Weighted clusters for the transverse-field Ising ferromagnet on the J₁–J₂ pyrochlore lattice, J = (−1, −0.8), h = 10

Spins 1/2 with Pauli matrices X, Y, Z sit on the infinite J₁–J₂ pyrochlore lattice. Its 3D cell has four sites (A1 to A4), and A2(0,0,1) is A2 shifted by (0,0,1) cells. Each cell's 36 bonds form two symmetry classes:
class 1, J₁ = −1: A1–A2, A1–A2(0,0,1), A1–A3, A1–A3(1,0,0), A1–A4, A1–A4(0,1,0), A2–A3(1,0,0), A2–A3(0,0,−1), A2–A4(0,1,0), A2–A4(0,0,−1), A3–A4, A3–A4(−1,1,0) (first neighbours, making a connected net)
class 2, J₂ = −0.8: A1–A2(−1,0,0), A1–A2(0,−1,0), A1–A2(1,0,1), A1–A2(0,1,1), A1–A3(0,1,0), A1–A3(0,0,−1), A1–A3(1,−1,0), A1–A3(1,0,1), A1–A4(1,0,0), A1–A4(0,0,−1), A1–A4(−1,1,0), A1–A4(0,1,1), A2–A3, A2–A3(0,1,0), A2–A3(1,0,−1), A2–A3(1,−1,−1), A2–A4, A2–A4(1,0,0), A2–A4(0,1,−1), A2–A4(−1,1,−1), A3–A4(−1,0,0), A3–A4(0,1,0), A3–A4(−1,0,−1), A3–A4(0,1,1) (second neighbours, making a connected net)
H = Σ J ZᵢZⱼ − h Σ Xᵢ counts each bond once, with h = 10. Bound the ground-state energy per site, e.

Bounds are rounded outwards (lower ones down, upper ones up). Gaps and percentages come from the printed numbers.

Let z₁, z₂ be the means of ⟨ZZ⟩ over each class and x that of ⟨X⟩ over the sites. Then e = −3z₁ − 4.8 z₂ − 10x. A site's X term anticommutes with its half of its bonds, of norm 7.8. Their squares add, so e ≥ −√(10² + 7.8²) ≥ −12.6823.

Any state bounds e from above. These repeat a unit along the given cell vectors, perhaps with commuting or disjoint gates on top, so that interval arithmetic can evaluate them on the infinite lattice.
optimized unit | repeated by | e ≤
four unentangled spins | (1,0,0) (0,1,0) (0,0,1) | −11.0051
four spins with 36 commuting gates exp(−iθSᶻSᶻ), one a bond, in local axes | (1,0,0) (0,1,0) (0,0,1) | −11.0264
one 16-site cluster | (1,0,2) (1,0,0) (1,−2,0) | −11.0141
one 16-site cluster joined by four 4-site gates | (1,0,2) (1,0,0) (1,−2,0) | −11.0184

For Anderson's cluster bound, spread one cell's total couplings, −12 for z₁, −19.2 for z₂ and −40 for x, over the matching terms in a cluster, to make an operator W. Averaged over its symmetry copies, ⟨W⟩ = 4e in the ground state, so e ≥ λ/4 for its lowest eigenvalue λ. The weights can be tuned, and other terms added with weights that cancel over equivalent places, since neither changes that average. These are six of 50 clusters tried with tuned weights, each the best trade-off of bound and simplicity in its size range, except V, picked as a weaker contrast:
I, a triangle with two of its 33 neighbours: A1, A2, A4, A3, A3(1,0,0)
II, a class-1 tetrahedron with three of its 36 neighbours: A1, A2, A3(1,0,0), A4(0,1,0), A2(0,0,1), A2(1,0,1), A2(0,1,1)
III, a class-1 triangle with six of its 31 neighbours: A1, A2, A4(0,1,0), A3, A3(0,1,0), A3(0,0,−1), A1(1,0,0), A4(1,0,0), A2(1,0,1)
IV, a square with seven of its 43 neighbours: A1, A2, A1(1,0,0), A2(1,0,1), A3(1,0,0), A4(1,0,0), A4(0,1,0), A1(0,0,−1), A2(1,0,0), A2(0,0,1), A1(1,0,1)
V, a class-2 triangle with six of its 39 neighbours and two further sites: A1, A2(−1,0,0), A3(0,0,−1), A2(0,−1,0), A3(0,1,0), A1(−1,1,0), A1(0,−1,−1), A2(−1,1,0), A3(0,−1,−1), A4(0,−1,−1), A4(−1,2,0)
VI, A1 with six of its 18 neighbours and six further sites: A1, A2, A3, A4, A2(0,0,1), A3(1,0,0), A4(0,1,0), A1(1,0,0), A1(−1,0,0), A1(0,1,0), A1(0,−1,0), A1(0,0,1), A1(0,0,−1)

The table has certified lower bounds on e, with the number of free weights in brackets. The gap is from a row's best bound to the best trial state's energy, relative to that energy's magnitude, 11.0264.
cluster | sites | bonds by class | equal weights | tuned weights | added pair terms | added three-site terms | gap | seconds
I | 5 | 6+3 | −11.6887 | −11.5005 (5) | −11.4994 (11) | −11.4994 (24) | 4.3% | 0.1
II | 7 | 9+6 | −11.4953 | −11.3304 (4) | −11.3155 (8) | −11.3147 (17) | 2.6% | 0.4
III | 9 | 9+12 | −11.3920 | −11.2004 (5) | −11.1987 (11) | −11.1981 (35) | 1.6% | 1
IV | 11 | 16+16 | −11.2600 | −11.1417 (11) | −11.1347 (33) | −11.1339 (161) | 0.97% | 47
V | 11 | 12+9 | −11.4452 | −11.2448 (4) | −11.2149 (11) | −11.2140 (38) | 1.7% | 11
VI | 13 | 18+18 | −11.3939 | −11.1205 (5) | −11.1030 (14) | not run | 0.69% | 12
On VI, tuned weights close 74% of the gap from −11.3939 and added pair terms 4.8%.

Number the sites of IV from 1 to 11. Each row's terms share its weight evenly.
for | terms | equal weight | mean in a ground state of that W | tuned weight
z₁ | 1–2, 3–4 | −1.5 | 0.496 | 0.3
z₁ | 1–5, 2–5, 3–5, 4–5 | −3 | 0.570 | −8.2
z₁ | 1–7, 2–7, 3–6, 4–6 | −3 | 0.534 | 0.1
z₁ | 1–10, 2–8, 3–9, 4–11 | −3 | 0.450 | 0.2
z₁ | 5–6, 5–7 | −1.5 | 0.617 | −4.4
z₂ | 1–4, 2–3 | −2.4 | 0.514 | −0.1
z₂ | 1–6, 2–6, 3–7, 4–7 | −4.8 | 0.544 | −1.1
z₂ | 5–8, 5–9, 5–10, 5–11 | −4.8 | 0.525 | −15
z₂ | 6–9, 6–11, 7–8, 7–10 | −4.8 | 0.493 | −2.1
z₂ | 8–9, 10–11 | −2.4 | 0.433 | −0.9
x | 1, 2, 3, 4 | −160/11 | 0.725 | −4.8
x | 5 | −40/11 | 0.583 | −19.1
x | 6, 7 | −80/11 | 0.663 | −4.7
x | 8, 9, 10, 11 | −160/11 | 0.787 | −11.4
Equal weights let x be 0.583 on site 5 but 0.787 on the equivalent site 8. Tuning gives these two terms the weights −19 and −2.9, and both means become 0.712 in a mixture of the tuned W's lowest states. With these rounded weights, interval Cholesky factorization proves W ≥ −44.5670, so e ≥ −11.1418. The table's −11.1417 comes from a separate certificate, with the weights tuned to seven decimals.

That optimum still tells apart operators that the lattice makes equivalent. Added terms equalize the set below, the best of up to four tried, using four of the 22 further free weights.
added terms | mean beforehand | weight
Y₁Y₂, Y₃Y₄ | −0.033 | 0.9
Y₁Y₅, Y₂Y₅, Y₃Y₅, Y₄Y₅ | −0.046 | −3.2
Y₁Y₇, Y₂Y₇, Y₃Y₆, Y₄Y₆ | −0.038 | 1.5
Y₁Y₁₀, Y₃Y₉, Y₂Y₈, Y₄Y₁₁ | −0.039 | 1.3
Y₅Y₆, Y₅Y₇ | −0.046 | −0.5
The 14 earlier weights are now 2.2, −14.9, 3.4, 2.7, −5.4, 0, −0.2, −17.2, −1, −0.8, −2, −25.9, −1.7, −10.4. With this rounding, W ≥ −44.5486, so e ≥ −11.1372, a gain of 0.0046. The table's −11.1347 comes from a separate certificate, with all 33 free weights tuned to seven decimals.

The best lower bound is the table's entry for VI with added pair terms, whose certificate isn't printed. So −11.1030 ≤ e ≤ −11.0264, which is 0.0213 to 0.0979 below the unentangled state's −11.0051. Quantum Monte Carlo on 864 sites at temperature 1/10 gives an uncertified −11.0264 ± 0.0049.
uncertified mean | optimum of cluster VI | best trial state | difference × coefficient in e
z₁ | 0.5244 | 0.5815 | −0.1713
z₂ | 0.5272 | 0.5797 | −0.2520
x | 0.6999 | 0.6500 | 0.4990
The last column adds up to 0.0757, which differs from cluster VI's gap of 0.0766 owing to rounding.

Retuning cluster IV, without added terms, at other values of h gives these bounds, beside its uncertified means:
h | e ≥ | z₁ | z₂ | x
4 | −8.3146 | 0.93 | 0.93 | 0.26
6 | −8.9636 | 0.85 | 0.85 | 0.39
8 | −9.8918 | 0.71 | 0.72 | 0.54
12 | −12.7204 | 0.30 | 0.33 | 0.85
14 | −14.5081 | 0.18 | 0.21 | 0.92
18 | −18.3186 | 0.09 | 0.12 | 0.97
Used as a trial state at another h, the original ground state has energy e + (−x)(h − 10), which can't be below that row's bound. Since e ≤ −11.0264, h = 12 gives x ≤ (−12.7204 + 11.0264)/(−2) ≤ 0.847 and h = 8 gives x ≥ (−9.8918 + 11.0264)/2 ≥ 0.567.